Flux 0 or π in the attractive Hubbard model on the diamond chain

Spin-½ electrons move on an infinite one-dimensional lattice with sites A, B and C in each cell. Each cell's bonds, with the far end's cell offset in brackets, are A–B, A–C, B–A(1), C–A(1). Coordination numbers are 4 for A, and 2 for B and C.

  H = −Σ_bonds t T_ij + Σ_sites U d_i,

with T_ij = Σ_σ (c†_iσ c_jσ + h.c.), n_i = n_i↑ + n_i↓ and d_i = n_i↑ n_i↓. Here t = 1 and U = −8. In a second model t has the opposite sign on B–A(1), in every cell. Which has the lower ground-state energy per site e, at n = 1/6, 1/3, 2/3, 5/6 and 1 electrons per site?

Bounds are rounded outwards (lower ones down, upper ones up). Gaps come from the printed numbers.

Only the product of signs around a ring matters. The mean diagonal element of the k-th power of the matrix −t_ij sums closed walks of k steps. For k = 2 to 6 it is 8/3, 0, 16, 0 and 320/3 in the first model, and 8/3, 0, 32/3, 0 and 128/3 in the second, so rings of four sites tell them apart.

Lower bounds come from Anderson's argument. In a symmetry-averaged state equivalent terms have equal means, so one cell of H − μ Σ n_i has the same mean as any cluster operator h with the same total coefficient for each type of term. That mean is at least the lowest level of h over all particle numbers. The equivalent sites are B ~ C. In the second model the symmetries may change signs of c, so within a type a hopping on a reversed bond counts with a minus sign. The coefficients are optimized on the sites A0 B0 C0 A1, and then on A0 B0 C0 A1 B1 C1 A2, there with T_ij and S_i·S_j allowed on further pairs (S_i the spin at i), in 2 s a point. Sites are named by position, so B1 is site B of cell 1. Upper bounds are from matrix-product states of bond dimension up to 56. The gap between the two is given relative to the energy that the upper bound gains over uncorrelated sites, filled at random so as to minimize just the on-site terms.

For the first model at n = 2/3, with sites numbered from 1 as listed, the coefficients on four sites, at μ = −4.28, round to
  h = −4(T_12 + T_13 + T_24 + T_34)/4 − 8(d_1 + d_4)/2 − 16(d_2 + d_3)/2 + 4.28(n_1 + n_4)/2 + 8.56(n_2 + n_3)/2.
With 0, 1, 2, … electrons the lowest levels are about 0.00, 0.94, −0.901, 0.52, −0.899, 1.15, −0.06, 2.26, 1.68. The proved minimum gives e ≥ [−0.9008 − 4.28 × 2]/3 = −3.1536. A separate certificate, not shown, has less rounded coefficients, and its own minimum over all particle numbers gives −3.1533.

For the second, the coefficients on four sites, at μ = −4.676, round to
  h = −T_12 − T_13 + T_24 − T_34 − 4 d_1 − 4 d_4 − 8 d_2 − 8 d_3 + 2.338 n_1 + 2.338 n_4 + 4.676 n_2 + 4.676 n_3.
The levels are about 0.00, 1.67, −0.191, 1.37, −0.191, 2.55, 1.84, 4.91, 4.06. The proved minimum gives e ≥ [−0.1913 − 4.676 × 2]/3 = −3.1811.

The table's other lower bounds, including all those on 7 sites, come from separate certificates that are not shown. Unless stated otherwise, what follows uses the better lower bound in each row.
n | model | lower bound, 4 sites | lower bound, 7 sites | upper bound | uncorrelated sites | gap
1/6 | first | −0.8272 | −0.7934 | −0.7881 | −0.6667 | 4.4%
1/6 | second | −0.8049 | −0.7789 | −0.7777 | −0.6667 | 1.1%
1/3 | first | −1.6542 | −1.5764 | −1.5643 | −1.3333 | 5.2%
1/3 | second | −1.6096 | −1.5531 | −1.5497 | −1.3333 | 1.6%
2/3 | first | −3.1533 | −3.0492 | −3.0388 | −2.6667 | 2.8%
2/3 | second | −3.1811 | −3.0688 | −3.0649 | −2.6667 | 0.98%
5/6 | first | −3.8645 | −3.7273 | −3.7051 | −3.3333 | 6.0%
5/6 | second | −3.9571 | −3.7526 | −3.7313 | −3.3333 | 5.4%
1 | first | −4.5449 | −4.3939 | −4.3716 | −4.0000 | 6.0%
1 | second | −4.6607 | −4.4193 | −4.3977 | −4.0000 | 5.4%

The second energy minus the first lies, at
  n = 1/6: between −0.7789 + 0.7881 = 0.0092 and −0.7777 + 0.7934 = 0.0157, so the first model is lower.
  n = 1/3: between −1.5531 + 1.5643 = 0.0112 and −1.5497 + 1.5764 = 0.0267, so the first model is lower.
  n = 2/3: between −3.0688 + 3.0388 = −0.03 and −3.0649 + 3.0492 = −0.0157, so the second model is lower.
  n = 5/6: between −3.7526 + 3.7051 = −0.0475 and −3.7313 + 3.7273 = −0.004, so the second model is lower.
  n = 1: between −4.4193 + 4.3716 = −0.0477 and −4.3977 + 4.3939 = −0.0038, so the second model is lower.
The 4-site bounds decide none of these. By continuity the two energies cross between n = 1/3 and 2/3.